The best order of 6 unequal parallel dipoles in a linear harmonic trap

6 classical particles move on the x axis: 2 of kind A (moment q = 2, trap energy x²), 3 of kind B (moment q = 6, trap energy 3x²) and 1 of kind C (moment q = 9, trap energy 4.5x²). A pair at distance r adds qq′/r³. Find the order in the ground state, and enclose its energy E₀.

Bounds, including the cost of other orders, are rounded outwards (lower ones down, upper ones up), and the closest rival's energy down and its slack up. Percentages come from the printed bounds.

Clusters first. Write each trap energy as kx²/2. The k total 31, so Lagrange's identity bounds the trap energy below by Σ_pairs kk′r²/62, and each pair can be minimized alone.
pair | number | energy | best r | minimum
AA | 1 | (2/31)r² + 4/r³ | 2.476 | 0.6590
AB | 6 | (6/31)r² + 12/r³ | 2.476 | 1.9771
AC | 2 | (9/31)r² + 18/r³ | 2.476 | 2.9657
BB | 3 | (18/31)r² + 36/r³ | 2.476 | 5.9313
BC | 3 | (27/31)r² + 54/r³ | 2.476 | 8.8970
So E₀ ≥ 62.93. The sum of a triple's three such pair energies has the minimum (certified as below) ABA 5.417 (×3), ACA 7.437 (×1), ABB 12.026 (×6), ACB 16.156 (×6), BBB 23.496 (×1), BCB 30.071 (×3). Each pair lies in 4 triples, and dividing the total by 4 gives E₀ ≥ 76.62. The 15 clusters of 4, divided by 6, give 90.54. The 6 clusters of 5, divided by 4, give 103.31.

In a fixed order each pair energy is convex in x′ − x, so it lies above its tangent at trial positions, a constant force 3qq′/r⁴. The particles then decouple. With G the net force on one from the others, minimizing kx²/2 − Gx gives E ≥ E_trial − Σ (kx − G)²/(2k) for that whole order. Take ABBCBA at −3.9, −2.4, −0.9, 0.7, 2.4, 3.9. For each later particle, a row gives the distance, the pair energy and the force on that particle.
A₁ | 1.5, 3.5556, 7.111 | 3, 0.4444, 0.444 | 4.6, 0.1849, 0.121 | 6.3, 0.048, 0.023 | 7.8, 0.0084, 0.003
B₂ | 1.5, 10.6667, 21.333 | 3.1, 1.8126, 1.754 | 4.8, 0.3255, 0.203 | 6.3, 0.048, 0.023
B₃ | 1.6, 13.1836, 24.719 | 3.3, 1.0018, 0.911 | 4.8, 0.1085, 0.068
C₄ | 1.7, 10.9912, 19.396 | 3.2, 0.5493, 0.515
B₅ | 1.5, 3.5556, 7.111
particle | G | kx | slack
A₁ | −7.702 | −7.8 | 0.0024
B₂ | −16.202 | −14.4 | 0.27
B₃ | −3.921 | −5.4 | 0.18
C₄ | 6.683 | 6.3 | 0.0081
B₅ | 13.422 | 14.4 | 0.080
A₆ | 7.72 | 7.8 | 0.0016
The rows' pair energies sum to 4.2413 + 12.8528 + 14.2939 + 11.5405 + 3.5556, and the trap adds 69.6150. The minimum for ABBCBA is therefore in [115.55, 116.10].

trial for ABBCBA | lower | upper | gap/E₀
equal spacing 1.6 from −4.1, matched to the equilibrium | 107.9 | 116.7 | 7.6%
equilibrium rounded to 0.1 | 115.55 | 116.10 | 0.47%
equilibrium rounded to 0.01 | 116.024 | 116.063 | 0.034%
equilibrium rounded to 0.001 | 116.06019 | 116.06082 | 0.00054%
Measured from the final upper bound, the cluster bounds leave 46%, 34%, 22% and 11%.

The closest rival, AABCBB, taken at −4.23, −3.1, −1.79, −0.17, 1.44, 3.04, has the unbalanced forces −0.162, 0.493, −0.732, 0.346, 0.103, 0.002, so it can't go below its energy less its slack, 118.838 − 0.120 = 118.718. Certifying all 30 orders (up to reflection) at their equilibria, in interval arithmetic, took 0.04 s. The table has the lowest 14 and the highest two.
rank | order | spacings | E, at least
1 | ABBCBA | 1.49, 1.52, 1.60, 1.68, 1.50 | 116.06078
2 | AABCBB | 1.14, 1.30, 1.63, 1.61, 1.60 | 118.83
3 | ABBBCA | 1.49, 1.51, 1.44, 1.62, 1.66 | 119.21
4 | AABBCB | 1.13, 1.29, 1.47, 1.59, 1.77 | 120.07
5 | AACBBB | 1.15, 1.45, 1.59, 1.46, 1.59 | 120.52
6 | ABBCAB | 1.49, 1.52, 1.59, 1.31, 1.25 | 121.53
7 | ABCBAB | 1.50, 1.68, 1.58, 1.18, 1.23 | 122.04
8 | ABACBB | 1.48, 1.19, 1.27, 1.60, 1.59 | 122.32
9 | ABCABB | 1.49, 1.67, 1.24, 1.14, 1.57 | 123.80
10 | ABABCB | 1.47, 1.17, 1.14, 1.58, 1.76 | 124.08
11 | AABBBC | 1.13, 1.29, 1.46, 1.43, 1.66 | 124.73
12 | ABBACB | 1.48, 1.50, 1.12, 1.24, 1.75 | 124.84
13 | ACBBAB | 1.66, 1.61, 1.43, 1.17, 1.23 | 125.33
14 | ACABBB | 1.65, 1.26, 1.12, 1.44, 1.58 | 126.86
29 | BBBAAC | 1.57, 1.42, 1.09, 0.86, 1.26 | 138.09
30 | BBAABC | 1.55, 1.09, 0.84, 1.08, 1.62 | 140.33
The first equilibrium's energy is at most 116.06079. So 116.06078 ≤ E₀ ≤ 116.06079, and the ground state is ABBCBA. Any inequivalent order costs at least 2.7 more, about 2.3% of E₀.